Ising model on the square bilayer, with J₁, J₁′, J₂, J₂′ and J₄

The infinite square bilayer consists of the integer points (x, y, z) with z = 0 or 1, with metric R² = x² + y² + z². Each site has a spin σ = ±1, and H = Σ J σᵢσⱼ, counting each pair once, with couplings labelled by symmetry class.

class | R² | example | pairs per site
1 | 1 | (0,0,0) to (1,0,0), Δz = 0 | 2
1′ | 1 | (0,0,0) to (0,0,1), Δz = ±1 | 1/2
2 | 2 | (0,0,0) to (1,0,1), Δz = ±1 | 2
2′ | 2 | (0,0,0) to (1,1,0), Δz = 0 | 2
4 | 4 | (0,0,0) to (2,0,0) | 2

Bound the ground-state energy per site, E₀, for (J₁, J₁′, J₂, J₂′, J₄) = (3, −3, 2, 1, 2), (−4, −3, −1, 2, 1), (−8, 5, 5, 8, 4), (5, 3, 3, 2, 4) and (5, 3, 1, 2, 1).

With spatial averages C = ⟨σᵢσⱼ⟩, the energy per site is E = 2J₁C₁ + (1/2)J₁′C₁′ + 2J₂C₂ + 2J₂′C₂′ + 2J₄C₄. An inequality that holds in every state of a small cluster can be averaged over all the cluster's symmetry images. That makes it a linear constraint on these moments in any configuration, periodic or not. Below, a, b, c, … are the values on a cluster's sites, in order, and brackets give the classes of their pairs. Each step adds a constraint that the last optimum violates, and minimizes E again. The steps were picked from a wider search, with the final certificate known.

For (3, −3, 2, 1, 2), E = 6C₁ − (3/2)C₁′ + 4C₂ + 2C₂′ + 4C₄. Term by term, E ≥ −35/2 at the moments (C₁, C₁′, C₂, C₂′, C₄) = (−1, 1, −1, −1, −1).
On the straight row a (0,0,0), b (1,0,0), c (2,0,0) [ab, bc in class 1; ac in 4], ⟨(a+b+c)²⟩ = 3 + 4C₁ + 2C₄ ≥ 1, as the sum is odd, so L₁ = 1 + 2C₁ + C₄ ≥ 0. It was −2 at the last optimum; now linear programming gives E ≥ −23/2 at (0, 1, −1, −1, −1).
On the equilateral triangle a (1,0,0), b (0,1,0), c (0,0,1) [ac, bc in 2; ab in 2′], (a+b+c)² ≥ 1 gives L₂ = 1 + 2C₂ + C₂′ ≥ 0. It was −2; now E ≥ −15/2 at (0, 1, −1, 1, −1).
On (0,0,0), (2,0,0), (1,0,1) [ac, bc in 2; ab in 4], (a+b+c)² ≥ 1 gives L₃ = 1 + 2C₂ + C₄ ≥ 0. It was −2, but (0, 1, 0, −1, −1) still reaches −15/2.
On (0,0,0), (2,0,0), (1,1,0) [ac, bc in 2′; ab in 4], (a+b+c)² ≥ 1 gives L₄ = 1 + 2C₂′ + C₄ ≥ 0. It was −2; now E ≥ −41/6 at (−1/3, 1, −1/3, −1/3, −1/3).
On the centred square a (0,−1,0), b (−1,0,0), c (0,0,0), d (1,0,0), e (0,1,0) [ac, bc, cd, ce in 1; ab, ad, be, de in 2′; ae, bd in 4], ⟨(a+b+c+d+e)²⟩ = 5 + 8C₁ + 8C₂′ + 4C₄ ≥ 1, so L₅ = 1 + 2C₁ + 2C₂′ + C₄ ≥ 0. It was −2/3; now E ≥ −13/2 at (−1/2, 1, −1/2, 0, 0).
The certificate is E + 13/2 = (5/2)L₁ + L₂ + L₃ + (1/2)L₅ + (3/2)(1 − C₁′), in which no term is negative. From above, a search of periodic cells suggests σ = −1 only where 2x + y ≡ 0, 1 mod 4 (8-site cell). Per cell 12 of 16, 0 of 4, 12 of 16, 8 of 16 and 8 of 16 pairs are antiparallel, which matches the optimum, so E₀ = −13/2.
Relative to the ordering energy (a uniformly random configuration’s energy minus this one’s), 13/2, the gap went 169%, 77%, 15%, 15%, 5.1%, 0, and dropping one constraint reopens it to 46% (L₁), 15% (L₂), 15% (L₃) or 5.1% (L₅). For general couplings the multipliers are (3J₁ + J₂ − 2J₂′ − 2J₄)/2 on L₁, J₁ + J₂ − 2J₄ on L₂, 2J₄ − J₁ on L₃, (2J₂′ + 2J₄ − J₁ − J₂)/2 on L₅ and −J₁′/2 on (1 − C₁′). Varying J₂′ alone, the proof holds for 1/2 ≤ J₂′ ≤ 7/2. Below 1/2 the structure is beaten by σ = −1 only where x + y ≡ 0 mod 2 (4-site cell), with moments (−1, 1, −1, 1, 1).

For (−4, −3, −1, 2, 1), E = −8C₁ − (3/2)C₁′ − 2C₂ + 4C₂′ + 2C₄. With L₁ to L₅, E ≥ −27/2 at (1, 1, 1, −1, 1).
On (0,0,0), (1,0,0), (0,1,0) [ab, ac in 1; bc in 2′], (b+c−a)² ≥ 1 gives L₆ = 1 − 2C₁ + C₂′ ≥ 0. It was −2; now E ≥ −19/2 at (1, 1, 1, 1, −1).
On the sites of L₃, (a+b−c)² ≥ 1 gives L₇ = 1 − 2C₂ + C₄ ≥ 0. It was −2; now E ≥ −15/2 at (1, 1, 0, 1, −1).
On (0,0,0), (1,0,0), (0,0,1) [ab in 1; ac in 1′; bc in 2], (b+c−a)² ≥ 1 gives L₈ = 1 − C₁ − C₁′ + C₂ ≥ 0. It was −1; now E ≥ −41/6 at (1/3, 1, 1/3, −1/3, −1/3).
On the sites of L₅, ⟨(a+b−c+d+e)²⟩ = 5 − 8C₁ + 8C₂′ + 4C₄ ≥ 1, so L₉ = 1 − 2C₁ + 2C₂′ + C₄ ≥ 0. It was −2/3; now E ≥ −13/2 at (1/2, 1, 1/2, 0, 0).
The certificate is E + 13/2 = 3L₆ + (3/2)L₇ + L₈ + (1/2)L₉ + (1/2)(1 − C₁′). Take σ = −1 only where y ≡ 0, 1 mod 4 (8-site cell). Per cell 4 of 16, 0 of 4, 4 of 16, 8 of 16 and 8 of 16 pairs are antiparallel, which matches the optimum, so E₀ = −13/2.
Relative to the ordering energy, 13/2, the gap went 108%, 46%, 15%, 5.1%, 0, and dropping one constraint reopens it to 46% (L₆), 46% (L₇), 15% (L₈) or 5.1% (L₉). The simpler choice of σ = +1 everywhere has moments (1, 1, 1, 1, 1), so the certificate's nonzero term is L₉ = 2, and it lies (1/2)·2 = 1 above the lower bound.

For (−8, 5, 5, 8, 4), E = −16C₁ + (5/2)C₁′ + 10C₂ + 16C₂′ + 8C₄. With L₁ to L₉, E ≥ −31/2 at (1/2, −1, −1/2, 0, 0).
The certificate is E + 31/2 = (5/2)L₂ + (5/2)L₃ + (5/2)L₆ + (11/2)L₉ + (5/2)(1 + C₁′). Take σ = −1 only where y + 2z ≡ 0, 1 mod 4 (8-site cell). Per cell 4 of 16, 4 of 4, 12 of 16, 8 of 16 and 8 of 16 pairs are antiparallel, which matches the optimum, so E₀ = −31/2.
Relative to the ordering energy, 31/2, dropping one constraint reopens the gap to 32% (L₂), 32% (L₃), 11% (L₆) or 24% (L₉). For general couplings the multipliers are (J₁ + J₂ + 2J₂′ − 2J₄)/2 on L₂, (J₂ + 2J₄ − J₁ − 2J₂′)/2 on L₃, (J₂ − 3J₁ − 2J₂′ − 2J₄)/2 on L₆, (J₁ − J₂ + 2J₂′ + 2J₄)/2 on L₉ and J₁′/2 on (1 + C₁′). Varying J₂′ alone, the proof holds for 11/2 ≤ J₂′ ≤ 21/2. Above 21/2 the structure is beaten by σ = −1 only where y + z ≡ 0 mod 2 (4-site cell), with moments (0, −1, 0, −1, 1).

For (5, 3, 3, 2, 4), E = 10C₁ + (3/2)C₁′ + 6C₂ + 4C₂′ + 8C₄. With L₁ to L₉, E ≥ −19/2 at (−1/2, −1, −1/2, 0, 0).
The certificate is E + 19/2 = 3L₁ + 3L₃ + 2L₅ + (3/2)(1 + C₁′). Take σ = −1 only where x − y + 2z ≡ 0, 1 mod 4 (8-site cell). Per cell 8 of 16, 4 of 4, 8 of 16, 8 of 16 and 16 of 16 pairs are antiparallel, and the moments are (0, −1, 0, 0, −1), so E₀ = −19/2.
Relative to the ordering energy, 19/2, dropping one constraint reopens the gap to 63% (L₁), 32% (L₃) or 14% (L₅). The simpler choice of σ = −1 only where x + y ≡ 0 mod 2 (4-site cell) has moments (−1, 1, −1, 1, 1), so the certificate's nonzero terms are L₅ = 2 and 1 + C₁′ = 2, and it lies 2·2 + (3/2)·2 = 7 above the lower bound.

For (5, 3, 1, 2, 1), E = 10C₁ + (3/2)C₁′ + 2C₂ + 4C₂′ + 2C₄. With L₁ to L₉, E ≥ −21/2 at (−1, −1, −1/2, 0, 1).
On the sites of L₆, (a+b+c)² ≥ 1 gives L₁₀ = 1 + 2C₁ + C₂′ ≥ 0. It was −1; now E ≥ −15/2 at (−1, −1, −1, 1, 1).
On the sites of L₈, (a+b+c)² ≥ 1 gives L₁₁ = 1 + C₁ + C₁′ + C₂ ≥ 0. It was −2; now E ≥ −6 at (−1/2, 0, −1/2, 0, 0).
On a (−1,0,0), b (0,0,0), c (1,0,0), d (0,1,0), e (0,0,1) [ab, bc, bd in 1; be in 1′; ae, ce, de in 2; ad, cd in 2′; ac in 4], ⟨(a+b+c+d+e)²⟩ = 5 + 6C₁ + 2C₁′ + 6C₂ + 4C₂′ + 2C₄ ≥ 1, so L₁₂ = 2 + 3C₁ + C₁′ + 3C₂ + 2C₂′ + C₄ ≥ 0. It was −1; now E ≥ −23/4 at (−1/2, −1/2, 0, 0, 0).
On a (0,−1,0), b (−1,0,0), c (0,0,0), d (1,0,0), e (0,1,0), f (0,0,1) [ac, bc, cd, ce in 1; cf in 1′; af, bf, df, ef in 2; ab, ad, be, de in 2′; ae, bd in 4], ⟨(a+b+2c+d+e+f)²⟩ = 9 + 16C₁ + 4C₁′ + 8C₂ + 8C₂′ + 4C₄ ≥ 1, so L₁₃ = 2 + 4C₁ + C₁′ + 2C₂ + 2C₂′ + C₄ ≥ 0. It was −1/2; now E ≥ −11/2 at (−1/2, −1, 1/2, 0, 0).
The certificate is E + 11/2 = L₁ + (1/2)L₅ + 2L₁₀ + L₁₁ + (1/2)L₁₃. Take σ = −1 only where 2x + y + 2z ≡ 0, 1 mod 4 (8-site cell). Per cell 12 of 16, 4 of 4, 4 of 16, 8 of 16 and 8 of 16 pairs are antiparallel, which matches the optimum, so E₀ = −11/2.
Relative to the ordering energy, 11/2, the gap went 91%, 36%, 9.1%, 4.5%, 0, and dropping one constraint reopens it to 18% (L₁), 36% (L₁₀) or 4.5% (L₁₃). Dropping just L₅ or L₁₁ costs nothing. As C₂ = 1/2 − (1/4)L₁ − (3/4)L₅ − (1/2)L₁₀ − L₁₁ + L₁₃, any configuration within ε of E₀ has 1/2 − (3/2)ε ≤ C₂ ≤ 1/2 + 2ε.

The searches whose results were kept took 0.02 s, with candidate clusters and inequalities already listed.